Ground-state bootstrap of coupled anharmonic modes

On the whole of ℝ³, with ħ = 1, H = ½(p_x² + p_y² + p_z²) + V and
  V = 2x² + 0.1x⁴ + 0.25y⁴ + 0.5z² + 0.5z⁴ − 0.5xy − 0.5yz².
Bound the ground energy E₀ on both sides.

Bounds, including derived ones, are rounded outwards (lower ones down, upper ones up). Widths, growth factors and percentages come from the printed numbers.

The ground state is invariant under z → −z. The partial derivatives of V are
  V_x = 0.4x³ + 4x − 0.5y
  V_y = y³ − 0.5z² − 0.5x
  V_z = 2z³ − yz + z
Stationarity, ⟨[H, O]⟩ = 0, gives
  O = xp_x: ⟨p_x²⟩ = 0.4⟨x⁴⟩ + 4⟨x²⟩ − 0.5⟨xy⟩
  O = yp_y: ⟨p_y²⟩ = ⟨y⁴⟩ − 0.5⟨yz²⟩ − 0.5⟨xy⟩
  O = zp_z: ⟨p_z²⟩ = 2⟨z⁴⟩ − ⟨yz²⟩ + ⟨z²⟩
  O = p_x: 0.4⟨x³⟩ + 4⟨x⟩ − 0.5⟨y⟩ = 0
  O = p_y: ⟨y³⟩ − 0.5⟨z²⟩ − 0.5⟨x⟩ = 0
So E₀ = ⟨ε⟩, with ε = 0.3x⁴ + 0.75y⁴ + 1.5z⁴ − 1.25yz² + 4x² − xy + z².

Every state has ⟨O†O⟩ ≥ 0, and the ground state also has ⟨O†[H, O]⟩ ≥ 0, as O cannot lower its energy. For O = ∂_x + W, with a polynomial W, these are ⟨P⟩ ≥ 0 and ⟨N⟩ ≥ 0, where
  P = xV_x + W² − W_x, N = ½V_xx − 2WV_x + 0.5|∇W|², and likewise in the other variables.

From below:
  O = ∂_x + 0.01 + 2x − 0.18y + 0.01y² − 0.06z²: P₁ = 0.4x⁴ + 0.0001y⁴ − 0.0012y²z² + 0.0036z⁴ + 0.04xy² − 0.24xz² − 0.0036y³ + 0.0216yz² + 8x² − 1.22xy + 0.0326y² − 0.0012z² + 0.04x − 0.0036y − 1.9999
  O = ∂_y + 0.08 − 0.18x + 0.77y + 0.13y² − 0.63z²: P₂ = 1.0169y⁴ − 0.1638y²z² + 0.3969z⁴ − 0.0468xy² + 0.2268xz² + 0.2002y³ − 1.4702yz² + 0.0324x² − 0.7772xy + 0.6137y² − 0.1008z² − 0.0288x − 0.1368y − 0.7636
  O = ∂_z + 1.3z: P₃ = 2z⁴ − yz² + 2.69z² − 1.3
  ε − 0.5P₁ − 0.5P₂ − 0.5P₃ = 0.1x⁴ + 0.2415y⁴ + 0.0825y²z² + 0.29975z⁴ + 0.0034xy² + 0.0066xz² − 0.0983y³ − 0.0257yz² − 0.0162x² − 0.0014xy − 0.32315y² − 0.294z² − 0.0056x + 0.0702y + 2.03175
This equals 1.86 + vᵀGv, where the positive pivots of G's Gaussian elimination show that it is a sum of squares:
  v = (z², y², x², y, x, 1), G = [0.29975, 0.04125, 0, −0.01285, 0.0033, −0.147; 0.04125, 0.2415, 0, −0.04915, 0.0017, −0.17; 0, 0, 0.1, 0, 0, −0.013; −0.01285, −0.04915, 0, 0.01685, −0.0007, 0.0351; 0.0033, 0.0017, 0, −0.0007, 0.0098, −0.0028; −0.147, −0.17, −0.013, 0.0351, −0.0028, 0.17175], pivots ≈ 0.30, 0.24, 0.10, 0.0068, 0.0097, 0.0026
Hence E₀ ≥ 1.86.

From above:
  O = ∂_x + 2.1x: N₄ = −1.68x⁴ − 16.2x² + 2.1xy + 4.205
  O = ∂_y + 1.8y: N₅ = −3.6y⁴ + 1.8yz² + 1.8xy + 1.5y² + 1.62
  O = ∂_z + 2.1z: N₆ = −8.4z⁴ + 4.2yz² − 1.2z² − 0.5y + 2.705
  −ε − 0.24N₄ − 0.27N₅ − 0.26N₆ + 0.03V_y = 0.1032x⁴ + 0.222y⁴ + 0.684z⁴ + 0.03y³ − 0.328yz² − 0.112x² + 0.01xy − 0.405y² − 0.703z² − 0.015x + 0.13y − 2.1499
This equals −2.62 + vᵀGv:
  v = (z², y², x², y, x, 1), G = [0.684, 0, 0, −0.164, 0, −0.3515; 0, 0.222, 0, 0.015, 0, −0.225; 0, 0, 0.1032, 0, 0, −0.0614; −0.164, 0.015, 0, 0.045, 0.005, 0.065; 0, 0, 0, 0.005, 0.0108, −0.0075; −0.3515, −0.225, −0.0614, 0.065, −0.0075, 0.4701], pivots ≈ 0.68, 0.22, 0.10, 0.0047, 0.0054, 0.020
Hence E₀ ≤ 2.62.

Give weight 1 to x, y and z and weight 2 to each momentum. Both conditions, for all O up to a total weight, and stationarity, for products of two such O, form a semidefinite program in the moments. Its least and greatest ⟨H⟩ bound E₀, and its duals are checked exactly. The width between the bounds is relative to the zero-point energy, E₀ − min V ≈ 2.11.

constraints | free moments | lower | upper | width | seconds
⟨V⟩ with position moments only | 21 | −0.0010 | none | — | 0.02
weight 2, without ⟨O†[H, O]⟩ ≥ 0 | 18 | 1.87 | none | — | 0.03
weight 2 (13 operators) | 28 | 1.87 | 2.55 | 0.32 | 0.05
weight 3 (32 operators) | 78 | 2.1086 | 2.139 | 0.014 | 0.4
weight 4 (71 operators) | 149 | 2.111543 | 2.11198 | 2.1×10⁻⁴ | 4
weight 5 (140 operators) | 297 | 2.11155770 | 2.11155805 | 1.7×10⁻⁷ | 65

Trial states give E₀ ≤ 2.125 (Hartree product) and E₀ ≤ 2.11155774 (24 oscillator states a variable). The bootstrap's upper bound passes the first at weight 4.

With constraints left out at weight 3, each bound's distance from the opposite end of the best interval, [2.11155770, 2.11155774], grows by the factor in brackets:

restriction | lower | upper
momenta appear in no product | 2.1043 (×2.5) | 2.52 (×15)
no O above weight 2 mixes variables | 2.1083 (×1.1) | 2.146 (×1.3)
no O of weight 3 acts on x | 2.096 (×5.3) | 2.152 (×1.5)
no O of weight 3 acts on y | 1.98 (×44) | 2.36 (×9.1)
no O of weight 3 acts on z | 2.00 (×38) | 2.34 (×8.3)

The same constraints bound other means. The further columns are uncertified.

mean of | certified at weight 3 | a loose optimum at weight 2, without ⟨O†[H, O]⟩ ≥ 0 | Hartree product state
x | [0.0138, 0.0187] | 0.012 | 0.016
y | [0.118, 0.160] | 0.10 | 0.14
x² | [0.24474, 0.24532] | 0.25 | 0.24
y² | [0.459, 0.494] | 0.65 | 0.47
z² | [0.307, 0.320] | 0.39 | 0.31
xy | [0.0353, 0.0395] | 0.057 | 0.0022
y²z² | [0.147, 0.180] | 0.25 | 0.15
x²z² | [0.0752, 0.0799] | 0.098 | 0.075
x⁴ | [0.1778, 0.1804] | 0.064 | 0.17

The covariance of x and y is in [0.0323, 0.0379], so they are correlated. A Gaussian with variances 0.24, 0.43 and 0.3, centred at (0.01, 0.12, 0), gives E₀ ≤ 2.1402, above the best upper bound by 1.4% of the zero-point energy. The harmonic approximation min V + ½Σω, with min V ≈ −0.00098 and ω ≈ 0.35, 0.87, 2.02, gives 1.61902, which is provably too low.